Model of an ion on its carrier and first blue sideband with a Stark term: bounds on ⟨a†a⟩

A doublet (σz = ±1, σ₊ = σ₋† = |↑⟩⟨↓|) couples to an untruncated oscillator a. In units of a's quantum,
H = a†a + 0.25σz + 0.25σz a†a + (σ₊ + σ₋) + 0.6(a†σ₊ + aσ₋).
Enclose ⟨a†a⟩ in the lowest of the states that H connects to |0,↑⟩ (no quanta).

Bounds are rounded outwards (lower ones down, upper ones up), and pivots are rounded down. Widths come from the printed numbers.

aσ₋ annihilates |0,↑⟩, and σ₋ and a†σ₊ alternately generate |0,↑⟩, |0,↓⟩, |1,↑⟩, |1,↓⟩, |2,↑⟩, …. In this chain d(n) = ⟨n|H|n⟩ and β(n) = ⟨n−1|H|n⟩², counting sites from 0.
|j,↑⟩: d(2j) = j + 0.25 + 0.25j = 1.25j + 0.25, β(2j) = 0.36j.
|j,↓⟩: d(2j+1) = j − 0.25 − 0.25j = 0.75j − 0.25, β(2j+1) = 1.
Thus d = 0.25, −0.25, 1.5, 0.5, 2.75, 1.25, 4, 2, … and β = 0, 1, 0.36, 1, 0.72, 1, 1.08, 1, ….

The lowest state is a trial state for H + εa†a, whose lowest level therefore obeys E(ε) ≤ E(0) + ε⟨a†a⟩. So E(0) is needed from above, and E(±ε) from below. The state ψ = (71, −100, 31, −21, 5, −2) has Σψ² = 16472 and Σdψ² = 1260.25 − 2500 + 1441.5 + 220.5 + 68.75 + 5 = 496, and the links subtract 2(7100√1 + 3100√0.36 + 651√1 + 105√0.72 + 10√1) ≥ 19420.1, so ⟨H⟩ ≤ (496 − 19420.1)/16472 ≤ −1.1488. Its own value of a†a, (961 + 441 + 50 + 8)/16472 ≈ 0.0886, is no bound.

For ε = 0.05, d(2j) = 1.3j + 0.25 and d(2j+1) = 0.8j − 0.25. For any weight q > 0, a link can lower the energy by at most qψ(n)² + (β/q)ψ(n−1)², by a completed square. So H ≥ diag R, with R(n) = d(n) − q(n) − β(n+1)/q(n+1) and q(0) = 0. The weights q(2j) = j and q(2j+1) = 1 give
R(2j) = 1.3j + 0.25 − j − 1 = 0.3j − 0.75,
R(2j+1) = 0.8j − 0.25 − 1 − 0.36 = 0.8j − 1.61.
Beyond site 5, R(n) ≥ R(6) = 0.15 ≥ x = −1.1449, so there the pivots of H − x, eliminated inwards by p(n) = d(n) − x − β(n+1)/p(n+1), are at least q(n). From q(6) = 3, rounding down:
p(5): 2.4949 − 1.08/3 → 2.1349
p(4): 3.9949 − 1/2.1349 → 3.5264
p(3): 1.6949 − 0.72/3.5264 → 1.4907
p(2): 2.6949 − 1/1.4907 → 2.024
p(1): 0.8949 − 0.36/2.024 → 0.717
p(0): 1.3949 − 1/0.717 → 0.0001
All are positive, so E(0.05) ≥ −1.1449.

For ε = −0.05, d(2j) = 1.2j + 0.25 and d(2j+1) = 0.7j − 0.25. The same q gives R(2j) = 0.2j − 0.75 and R(2j+1) = 0.7j − 1.61. Beyond site 5, R(n) ≥ R(6) = −0.15 ≥ x = −1.1539, and from q(6) = 3:
p(5): 2.3039 − 1.08/3 → 1.9439
p(4): 3.8039 − 1/1.9439 → 3.2894
p(3): 1.6039 − 0.72/3.2894 → 1.385
p(2): 2.6039 − 1/1.385 → 1.8818
p(1): 0.9039 − 0.36/1.8818 → 0.7125
p(0): 1.4039 − 1/0.7125 → 0.0003
So E(−0.05) ≥ −1.1539.

Hence ⟨a†a⟩ ≥ (−1.1449 + 1.1488)/0.05 = 0.078 and ⟨a†a⟩ ≤ (−1.1488 + 1.1539)/0.05 = 0.102. With more digits in the energies, and ⟨a†a⟩ ≈ 0.0886 as the scale:
last site kept | ε | lower | upper | width/⟨a†a⟩
2 | ±0.1 | −0.45 | 0.60 | 12
2 | ±0.01 | −5.1 | 5.3 | 117
2 | ±0.001 | −52 | 52 | 1174
5 | ±0.1 | 0.079 | 0.100 | 0.24
5 | ±0.01 | 0.075 | 0.102 | 0.30
5 | ±0.001 | −0.04 | 0.22 | 2.9
10 | ±0.1 | 0.080 | 0.099 | 0.21
10 | ±0.01 | 0.0877 | 0.0895 | 0.020
10 | ±0.001 | 0.08850 | 0.08868 | 0.0020

The curvature −E″(0) ≈ 0.17 adds about 0.17|ε| to the width at small ε, while errors in the energies are divided by |ε|. From the row with last site 10 and ε = ±0.001, 0.08850 ≤ ⟨a†a⟩ ≤ 0.08868.